An image state above a dielectric film

A film of thickness d = 10 and permittivity 3 lies on a metal, so v = 0.125/z + 0.1875Σ (−0.5)ⁿ⁻¹/(z + 10n) over n ≥ 1. In atomic units H = −½ d²/dz² + V on the continuum z > 0, with a hard wall at 0 and V = −v. Enclose E, the second level.

Bounds are rounded outwards (lower ones down, upper ones up), and coefficients so as to raise the parabola. Gaps and percentages come from the printed numbers.

Near 0, v ≈ 0.125/z + 0.01520, and far out v ≈ 0.25/z − (5/6)/z². Since V ≥ −0.25/z, the Coulomb level with one node, n = 2, gives E ≥ −0.25²/(2·2²) = −1/128. V is concave in z², so it lies below the parabola −0.00631 + 0.0000006698z² that touches at z = 55. Its frequency is ω = √0.0000013396, so E ≤ −0.00631 + 3.5ω ≤ −0.00225.

Some values, each from the unrounded v:
z | z·v | V | parabola
1 | 0.139 | −0.139 | −0.00631
3 | 0.159 | −0.0530 | −0.00630
8 | 0.189 | −0.0236 | −0.00627
20 | 0.216 | −0.0108 | −0.00604
30 | 0.226 | −0.00753 | −0.00571
50 | 0.235 | −0.00469 | −0.00464
80 | 0.240 | −0.00300 | −0.00202
200 | 0.246 | −0.00123 | 0.0205

Temple's E ≥ ⟨H⟩ − variance/(ρ − ⟨H⟩) needs a floor ρ under all but two levels. Counting nodes in a staircase below V gives ρ = −0.00265.

Lehmann's and Ritz's bounds from z (1 + (α − 0.125)z)exp(−αz), with a geometric sequence of α chosen afresh in each row. The moments (uncertified) are Ritz's, and the variance is that of the mixture with the highest Temple bound. Gaps are relative to the binding at the best upper bound.
functions | first α | ratio | ⟨z⟩ | ⟨v⟩ | variance | lower | upper | gap/binding | seconds, given the α
2 | 0.11 | 1.2 | 33.0 | 0.00934 | 4.5e-8 | −0.005145 | −0.005126 | 0.0037 | 0.04
3 | 0.089 | 1.3 | 34.3 | 0.00920 | 2.7e-8 | −0.0051315 | −0.0051249 | 0.0013 | 0.02
4 | 0.1 | 1.3 | 33.7 | 0.00924 | 2.9e-10 | −0.005130258 | −0.005130188 | 1.4e-5 | 0.1
6 | 0.1 | 1.2 | 33.7 | 0.00924 | 2.0e-12 | −0.00513019937 | −0.00513019883 | 1.1e-7 | 0.03

So −0.00513019937 ≤ E ≤ −0.00513019883. Half of the variance comes from z < 8.6 with two functions, and from z < 30 with 6. Relative to the binding energy, the earlier lower bound falls short of the best upper one by 52% (Coulomb). The state is bound by about 140 meV, 1.8 nm above the wall on average.

Some low levels:
level | parabola | lower | upper
1 | −0.00904 | −0.0152448 | −0.0152447
2 | −0.00225 | −0.0051302 | −0.0051301
3 | −0.000979 | −0.0025852 | −0.0025851
4 | −0.000539 | −0.0015569 | −0.0015568
The first two levels' upper bounds give binding energies in the ratio 3.0, against 4 for 1/z.